Bounds on the magnetization curve of the spin-1/2 Heisenberg antiferromagnet on the diamond-decorated CdSO₄ net, J = (1, 1, 1, 1)

Spins 1/2 sit on the infinite CdSO₄ net with every bond replaced by a bonded pair of sites, each joined to both its ends. Its 3D cell has ten sites (A1, A2, B1 to B4, C1 to C4), and B1(−1,0,0) is B1 shifted by (−1,0,0) cells. Each cell's 20 bonds form four symmetry classes:
class 1, J₁ = 1: A1–B1, A1–B1(−1,0,0), A1–B2, A1–B2(−1,0,0), A2–B3, A2–B3(0,1,0), A2–B4, A2–B4(0,1,0) (making one-dimensional strands)
class 2, J₂ = 1: B1–B2, B3–B4 (making dimers)
class 3, J₃ = 1: A1–C1, A1–C2, A1–C3(0,0,1), A1–C4(0,0,1), A2–C1, A2–C2, A2–C3, A2–C4 (making one-dimensional strands)
class 4, J₄ = 1: C1–C2, C3–C4 (making dimers)
H = Σ J Sᵢ·Sⱼ − h Σ Sᶻᵢ counts each bond once, with ħ = 1. Bound the ground-state energy per site e at every h ≥ 0, and the field h* at which all spins become polarized.

Decimal bounds and ranges are rounded outwards (lower ends down, upper ends up). Gaps come from the rounded bounds.

Let c₁, c₂, c₃, c₄ be the mean of ⟨S·S⟩ over each class, and m that of ⟨Sᶻ⟩, which by site letter is m = (1/5)m(A) + (2/5)m(B) + (2/5)m(C). Then e = (4/5)c₁ + (1/5)c₂ + (4/5)c₃ + (1/5)c₄ − hm. A piece with total spin T has Tᶻ ≤ T, so any rising line under its levels, plotted against T, is an operator inequality in Tᶻ. Averaged over the piece's symmetry copies, it holds for these means in any state. S₁, S₂, … are a piece's spins as listed, and a sum of spins shares its letter with its quantum number.

The bond A1–B1 has levels −3/4, 1/4 at T = 0, 1, so c₁ ≥ max[−3/4, m(A) + m(B) − 3/4].
The bond B1–B2 likewise gives c₂ ≥ max[−3/4, 2m(B) − 3/4].
The bond A1–C1 likewise gives c₃ ≥ max[−3/4, m(A) + m(C) − 3/4].
The bond C1–C2 likewise gives c₄ ≥ max[−3/4, 2m(C) − 3/4].
(a) On the eight-arm star {A1, B1, B2, C1, C2, B1(−1,0,0), B2(−1,0,0), C3(0,0,1), C4(0,0,1)}, K = S₂+…+S₉ and T = S₁+K give S₁·K = (1/2)T(T+1) − (1/2)K(K+1) − 3/8. Its lowest level for each T is −1, −3/2, −2, −5/2, 2 at T = 1/2, 3/2, 5/2, 7/2, 9/2, and Tᶻ averages to m(A) + 4m(B) + 4m(C). So
  4c₁ + 4c₃ ≥ max[−5/2, (9/2)m(A) + 18m(B) + 18m(C) − 73/4].
(b) On the bow tie {A1, B1, B2, C1, C2}, K = S₂+S₃, L = S₄+S₅, M = K+L and T = S₁+M give S₁·M + S₄·S₅ + S₂·S₃ = (1/2)T(T+1) − (1/2)M(M+1) + (1/2)L(L+1) + (1/2)K(K+1) − 15/8. Its lowest level for each T is −3/2, −1, 3/2 at T = 1/2, 3/2, 5/2, and Tᶻ averages to m(A) + 2m(B) + 2m(C). So
  2c₁ + c₂ + 2c₃ + c₄ ≥ max[−3/2, (1/2)m(A) + m(B) + m(C) − 7/4, (5/2)m(A) + 5m(B) + 5m(C) − 19/4].

Minimizing e under these, with c₁ ≤ 1/4, c₂ ≤ 1/4, c₃ ≤ 1/4, c₄ ≤ 1/4, |m(A)| ≤ 1/2, |m(B)| ≤ 1/2 and |m(C)| ≤ 1/2, gives a broken line:
h | optimal c₁, c₂, c₃, c₄ | optimal m(A), m(B), m(C) | e ≥
0 to 1/2 | 1/8, 1/4, −3/4, −1/2 | −1/8, 3/16, 1/8 | −11/20 − (1/10)h
1/2 to 5/2 | 0, 1/4, −5/8, 0 | −1/4, 1/2, 3/8 | −9/20 − (3/10)h
5/2 to 5 | −3/40, 1/4, −11/20, 1/4 | −3/10, 9/20, 1/2 | −2/5 − (8/25)h
above 5 | 1/4, 1/4, 1/4, 1/4 | 1/2, 1/2, 1/2 | 1/2 − (1/2)h
As e is concave in h, and its slope is at least −1/2, only the corners need proof, each by a positive combination of the inequalities:
  h = 0: e = (2/5)(c₁ + c₃) + (1/5)(2c₁ + c₂ + 2c₃ + c₄) ≥ −1/4 − 3/10 = −11/20
  h = 1/2: e = (2/5)(c₁ + c₃) + (1/10)(4c₁ + 2c₂ + 4c₃ + 2c₄ − m(A) − 2m(B) − 2m(C)) ≥ −1/4 − 7/20 = −3/5
  h = 5/2: e = (2/5)(c₁ + c₃) + (1/10)(4c₁ + 2c₂ + 4c₃ + 2c₄ − 5m(A) − 10m(B) − 10m(C)) ≥ −1/4 − 19/20 = −6/5
  h = 5: e = (1/5)(−c₂) + (1/5)(−c₄) + (1/5)(4c₁ + 2c₂ + 4c₃ + 2c₄ − 5m(A) − 10m(B) − 10m(C)) ≥ −1/20 − 1/20 − 19/10 = −2

Trial states give upper bounds. In the cone state the spins have azimuth 0° at A1, 0° at A2, 180° at B1, 180° at B2, 180° at B3, 180° at B4, 180° at C1, 180° at C2, 180° at C3, 180° at C4 in every cell, and one polar angle θ. So e ≤ −(3/10) sin²θ + (1/2) cos²θ − (1/2)h cos θ, which is least at cos θ = (5/16)h, up to 1.
State 1 has A1 and A2 down and the rest up: c₁ = −1/4, c₂ = 1/4, c₃ = −1/4, c₄ = 1/4 and m = 3/10, so e ≤ −3/10 − (3/10)h.
State 2 has all spins up: c₁ = 1/4, c₂ = 1/4, c₃ = 1/4, c₄ = 1/4 and m = 1/2, so e ≤ 1/2 − (1/2)h.

The pieces are added one at a time below. Gaps are relative to 0.300, the size of the trial energy at h = 0. The last column is what the inequalities allow once e is at most the trial energy, before that is rounded.
h | e ≥ from bonds | with (a) | with (b) | e ≤ | gap | m over its saturated value
0 | −1.500 | −0.800 | −0.550 | −0.300 (state 1) | 83% | ≤ 0.68
1 | −1.500 | −0.888 | −0.750 | −0.600 (state 1) | 50% | 0.10 to 0.70
2 | −1.700 | −1.150 | −1.050 | −0.900 (state 1) | 50% | 0.40 to 0.74
3 | −2.000 | −1.500 | −1.360 | −1.200 (state 1) | 53% | 0.48 to 0.80
4 | −2.300 | −1.850 | −1.680 | −1.500 (state 2) | 60% | 0.51 to 1.00

Above h = 5 the lower bound equals the polarized state's energy, so h* ≤ 5. The cone is lower than that state up to h = 16/5. Small tilts εu, with u = 4, 4, −1, −1, −1, −1, −1, −1, −1, −1 on A1, A2, B1, B2, B3, B4, C1, C2, C3, C4, do better. As Σ(uᵢ − uⱼ)² is 200, 0, 200 and 0 by class, they change a cell's energy by ε²/2 times hΣSᵢuᵢ² − ΣJSᵢSⱼ(uᵢ − uⱼ)² = 20h − 100, which is negative for h < 5. So h* = 5 exactly.